Two equal rooms joined by three doors

The hard box 0 < x < 18, 0 < y < 11 has a thin hard wall at x = 9, open for 0 < y < 1, 4 < y < 5 and 8 < y < 10. Bound the lowest levels of the continuum −∇².

Bounds, including those on the lowest level's shift, are rounded outwards (lower ones down, upper ones up). Gaps and the shift come from the printed numbers.

Without the wall, the first levels are 445π²/39204 = 0.1120 and 202π²/9801 = 0.2034139. With the doors shut, the first is 202π²/9801 = 0.2034139. At energy E, the mode sin qy with q = mπ/11 has κ = √(q² − E), and with unit value at the wall and zero at both ends, its slope drops there by D = 2κ coth 9κ.

Weinstein's method lowers the levels by relaxing ψ = 0 on the wall to the single condition ∫gψ dy = 0. Take g = 1 on (1, 1.25), 3 on (1.25, 3.75), 12 on (3.75, 4), 12 on (5, 5.25), 5 on (5.25, 7.75), 10 on (7.75, 8), 6 on (10, 10.25) and 1 on (10.25, 11), so that G = ∫g sin qy dy = [cos(q) + 2 cos(5q/4) + 9 cos(15q/4) − 12 cos(4q) + 12 cos(5q) − 7 cos(21q/4) + 5 cos(31q/4) − 10 cos(8q) + 6 cos(10q) − 5 cos(41q/4) − cos(11q)]/q. At E = 0.198:

m | κ | D | G | G²/D ≤
1 | 0.34122283i | −9.6521 | 24.6886 | −63.14
2 | 0.35815 | 0.7186 | 0.480 | 0.33
3 | 0.7322 | 1.464 | −2.336 | 3.73
4 | 1.052 | 2.104 | 4.950 | 11.65
5 | 1.357 | 2.714 | −0.579 | 0.13
6 | 1.655 | 3.310 | −4.400 | 5.85
7 | 1.949 | 3.898 | 2.328 | 1.40
8 | 2.241 | 4.482 | −3.681 | 3.03
9 | 2.5316 | 5.063 | 4.539 | 4.07
10 | 2.821 | 5.642 | −3.211 | 1.83

The later terms add at most 25.03, for a total of at most −6.09. A negative total means that the constraint removes the one level below E, so λ₁ ≥ 0.198. From above, let ψ solve −∇²ψ = Eψ in each room. Across the doors it is piecewise linear, with 0 at the ends and 1 at 0.5, 6 at 4.5, 6 at 8.5, 6 at 9 and 5 at 9.5. Its transform is F = [4 sin(q/2) − 2 sin(q) − 12 sin(4q) + 24 sin(9q/2) − 12 sin(5q) − 12 sin(8q) + 12 sin(17q/2) + 2 sin(9q) + 8 sin(19q/2) − 10 sin(10q)]/q². At E = 0.2:

m | κ | D | F | F²D ≤
1 | 0.344141i | −15.518 | 7.5618 | −887.3
2 | 0.35534 | 0.7131 | −5.785 | 23.9
3 | 0.7308 | 1.462 | 6.042 | 53.4
4 | 1.051 | 2.102 | −7.829 | 128.9
5 | 1.356 | 2.712 | 2.354 | 15.1
6 | 1.654 | 3.308 | 5.237 | 90.8
7 | 1.9485 | 3.897 | −2.872 | 32.2
8 | 2.2406 | 4.481 | 3.121 | 43.7
9 | 2.531 | 5.062 | −5.204 | 137.1
10 | 2.821 | 5.642 | 2.497 | 35.2

The later terms add at most 320.5, for a total of at most −6.5. This has the sign of ∫|∇ψ|² − Eψ², so λ₁ ≤ 0.2. With several functions of each kind the sums become matrices, whose negative eigenvalues count the levels. The first row below starts afresh, with a constant g on each piece of wall and a single hat function in each door, and later rows subdivide these, most finely near the wall's tips. Levels that the first row already fixes to within 0.05% are left out.

functions g, ψ | λ₁ | λ₃ | λ₅ | λ₁'s gap/shift | time
3, 3 | 0.1963 to 0.2004 | 0.426 to 0.443 | 0.537 to 0.556 | 95% | 0.3 s
15, 10 | 0.19875 to 0.19952 | 0.4391 to 0.4404 | 0.5487 to 0.5521 | 18% | 0.3 s
30, 21 | 0.19901 to 0.19921 | 0.4395 to 0.4399 | 0.5498 to 0.5508 | 4.7% | 0.4 s
61, 48 | 0.199101 to 0.199119 | 0.4397 to 0.4398 | 0.5502 to 0.5504 | 0.42% | 0.8 s

The shift of λ₁ from the shut room is 0.004294 to 0.004313, and the table divides by the first. This shift is also the splitting from the lowest odd state, since that ignores the doors.